A Delsarte–Yudin test of a cyclic code of length 42 and dimension 7 over GF(2) as a ground state of 1/(r² + 1) on S⁴¹

N = 128 classical particles lie on the unit sphere in ℝ⁴², and r is the chord between two. The energy E sums 1/(r² + 1) over all 8128 pairs, and E₀ is its minimum. The candidate is the sequences of length 42 over GF(2) that obey the linear recurrence with characteristic polynomial z⁷ + z⁶ + z⁵ + z³ + 1, with each symbol replaced by ±1 and the whole vector normalized.

Bounds are rounded outwards (lower ones down, upper ones up). Unlike other decimals, differences from a bound (also as percentages) use its printed value, and shares of the slack are rounded so that they add up.

Words that differ in w places have the inner product 1 − (1/21)w. The code is linear, and listing it gives each word's partners as 6 at w = 14, 63 at w = 20, 42 at w = 22, 7 at w = 24, 9 at w = 28.

With t = x·y = 1 − r²/2, a pair has f(t) = 1/(3 − 2t). The zonal polynomials of S⁴¹ are P₁ = t, P₂ = (42t² − 1)/41, P₃ = (44t³ − 3t)/41, P₄ = (2024t⁴ − 264t² + 3)/1763, … Decimals are calculated from unrounded values, and then rounded.
t | partners n | f | P₂ | P₃ | P₄
−1/3 | 9 | 3/11 | 11/123 | −17/1107 | −109/142803
−1/7 | 7 | 7/23 | −1/287 | 103/14063 | −3709/4232963
−1/21 | 42 | 21/65 | −19/861 | 1279/379701 | 0.0013680
1/21 | 63 | 21/61 | −19/861 | −1279/379701 | 0.0013680
1/3 | 6 | 3/7 | 11/123 | 17/1107 | −109/142803
So E/N = ½ Σ n f = 21.20708. The candidate's structure factors S_k = 1 + Σ n P_k are S₁ = 0, S₂ = 0, S₃ = 5632/6027, S₄ = 1.1261, so it's a 2-design. Any configuration's S_k are sums of squares, and for h = Σ c_k P_k,
2E/N = 128c₀ − h(1) + Σ n (f − h) + Σ_(k≥1) c_k S_k.
A bound needs h ≤ f and c₁, c₂, … ≥ 0.

In an ideal 3-design, the 127 partners would have Σt = −1, Σt² = 43/21, Σt³ = −1. Gauss quadrature puts them at the roots of 1785t² + 861t − 22, that is at −0.5067, 0.0243, with weights 7.7, 119.3. Let h touch f nearby. The divided differences of f at −1/2, −1/2, 0, 0 are
order 0: 1/4, 1/4, 1/3, 1/3
order 1: 1/8, 1/6, 2/9
order 2: 1/12, 1/9
order 3: 1/18
Newton's products expand as
t + 1/2 = 1/2 + P₁
(t + 1/2)² = 23/84 + P₁ + (41/42) P₂
(t + 1/2)²t = 1/42 + (7/22) P₁ + (41/42) P₂ + (41/44) P₃
So h = 509/1512 + (179/792) P₁ + (205/1512) P₂ + (41/792) P₃. The slack f − h = (1/18)(t + 1/2)²t²/(3/2 − t) is nonnegative on [−1, 1). Hence E₀/N ≥ (128c₀ − h(1))/2 = (128 × 509/1512 − 3/4)/2, and
21.1699 ≤ E₀/N ≤ 21.2071.

These bounds differ by 0.0372, which is 19% of the 0.191 saved over random positions. Of the slack, 1.1% comes from t = −1/3, 0.8% from t = −1/7, 1.0% from t = −1/21, 2.2% from t = 1/21, 29.7% from t = 1/3 and 65.2% from S₃.

Lower degrees give 21.05 (degree 1, contacts at −0.008) and 21.146 (degree 2, contacts at −1, 0.008).